Quantum Max Cut on a triangle-free graph with 9 vertices and 13 edges, with weights

On 9 qubits, hᵢⱼ = (1 − SWAPᵢⱼ)/2 projects on a singlet. Bound the top eigenvalue λ of Σ w hᵢⱼ over the 13 edges:
w = 3 on 2–3, 2–9, 4–5, 5–6, 7–8
w = 2 on 1–2, 1–5, 3–4, 3–8, 4–7, 6–7, 6–9, 8–9

Bounds are rounded outwards (lower ones down, upper ones up). Percentages come from the printed bounds, and the share of λ that the matching achieves is rounded down.

Any state's score bounds λ from below. A maximum cut, {1,3,5,7,9} | {2,4,6,8}, misses 1–5, and scores 29/2 as a product state. Singlets on the matching 2–9, 3–4, 5–6, 7–8 leave 1/4 on the other edges, and score 11 + 20/4 = 16.

From above, a star of d edges has Σh ≤ (d+1)/2, so the positive parts of 2⟨h⟩ − 1 form a fractional matching. Its dual, yᵢ + yⱼ ≥ w with y = 2 on {2,5,8} and 1 on {3,4,6,7,9} (0 elsewhere), gives λ ≤ (31 + 11)/2 = 21.

Squares of Hermitian operators are nonnegative, and expand by h² = h and {hᵢⱼ, hᵢₖ} = (hᵢⱼ + hᵢₖ − hⱼₖ)/2. Images are under the 4 symmetries generated by (2 5)(3 4)(6 9)(7 8) and (2 5)(3 6)(4 9)(7 8).
  (2 − (h₁₂ + h₂₃ + h₂₉))² = 4 − 2(h₁₂ + h₂₃ + h₂₉) − 0.5(h₁₃ + h₁₉ + h₃₉), weight 78, 2 images
  (7 − 4(h₂₃ + h₃₄) − 3h₃₈)² = 49 − 26(h₂₃ + h₃₄) − 21h₃₈ − 8h₂₄ − 6(h₂₈ + h₄₈), weight 3, 4 images
  (7 − 3(h₃₈ + h₈₉) − 4h₇₈)² = 49 − 22.5(h₃₈ + h₈₉) − 28h₇₈ − 6(h₃₇ + h₇₉) − 4.5h₃₉, weight 4, 2 images
The weighted sum is ≥ 0, with constant 2×78×4 + 4×3×49 + 2×4×49 = 1604. Dropping non-edges, each coefficient of −h should reach 78w:
  1–2, 1–5: 78×2 = 156
  2–3, 2–9, 4–5, 5–6: 78×2 + 3×26 = 234
  3–4, 6–9: 2×3×26 = 156
  3–8, 4–7, 6–7, 8–9: 3×21 + 4×22.5 = 153, short by 3 each
  7–8: 2×4×28 = 224, short by 10
Since h ≤ 1, λ ≤ (1604 + 22)/78 < 20.8462.

Diagonalization certifies 19.39162 ≤ λ ≤ 19.39163. Measured from the lower end, the stars are 8.3% off and these squares 7.5%. At level k of a hierarchy, a semidefinite program finds the best sum of squares of degree-k polynomials in Paulis or swaps:
  Pauli level 1 (14 moments): λ ≤ 28.7332, 48% off
  swap level 1 (127 moments): λ ≤ 19.7638, 1.9% off
  Pauli level 2 (127 moments): λ ≤ 19.4773, 0.44% off
  swap level 1 plus products of two edges (385 moments, 0.4 s): λ ≤ 19.39163, <0.001% off

Uncertified ⟨h⟩ at swap level 1 (in brackets, the top eigenstate), for one edge of each symmetry class: 0.50 (0.41) on 1–2, 0.69 (0.71) on 2–3, 0.60 (0.54) on 3–4, 0.62 (0.62) on 3–8, 0.71 (0.71) on 7–8. The relaxation puts 12.133 on the 36 pairs within {1…9}, where a total spin ≥ 1/2 allows (9 − 1)(9 + 3)/8 = 12. That constraint alone gives 19.6847, closing 21% of the gap.

Total spin 9/2 scores 0. For each lower total spin S, the top eigenvalue, and its bound from swap level 1 with ⟨hS²⟩ = S(S+1)⟨h⟩ imposed:
  S = 7/2, irrep [8,1], dimension 9 − 1 = 8: 7; bound 7.025
  S = 5/2, irrep [7,2], dimension 36 − 9 = 27: 12.964; bound 13.302
  S = 3/2, irrep [6,3], dimension 84 − 36 = 48: 17.301; bound 17.594
  S = 1/2, irrep [5,4], dimension 126 − 84 = 42: 19.392; bound 19.681
Only S = 1/2 has a bound reaching λ.

By the printed squares alone, the matching achieves 16/20.8462 ≥ 76.7% of λ.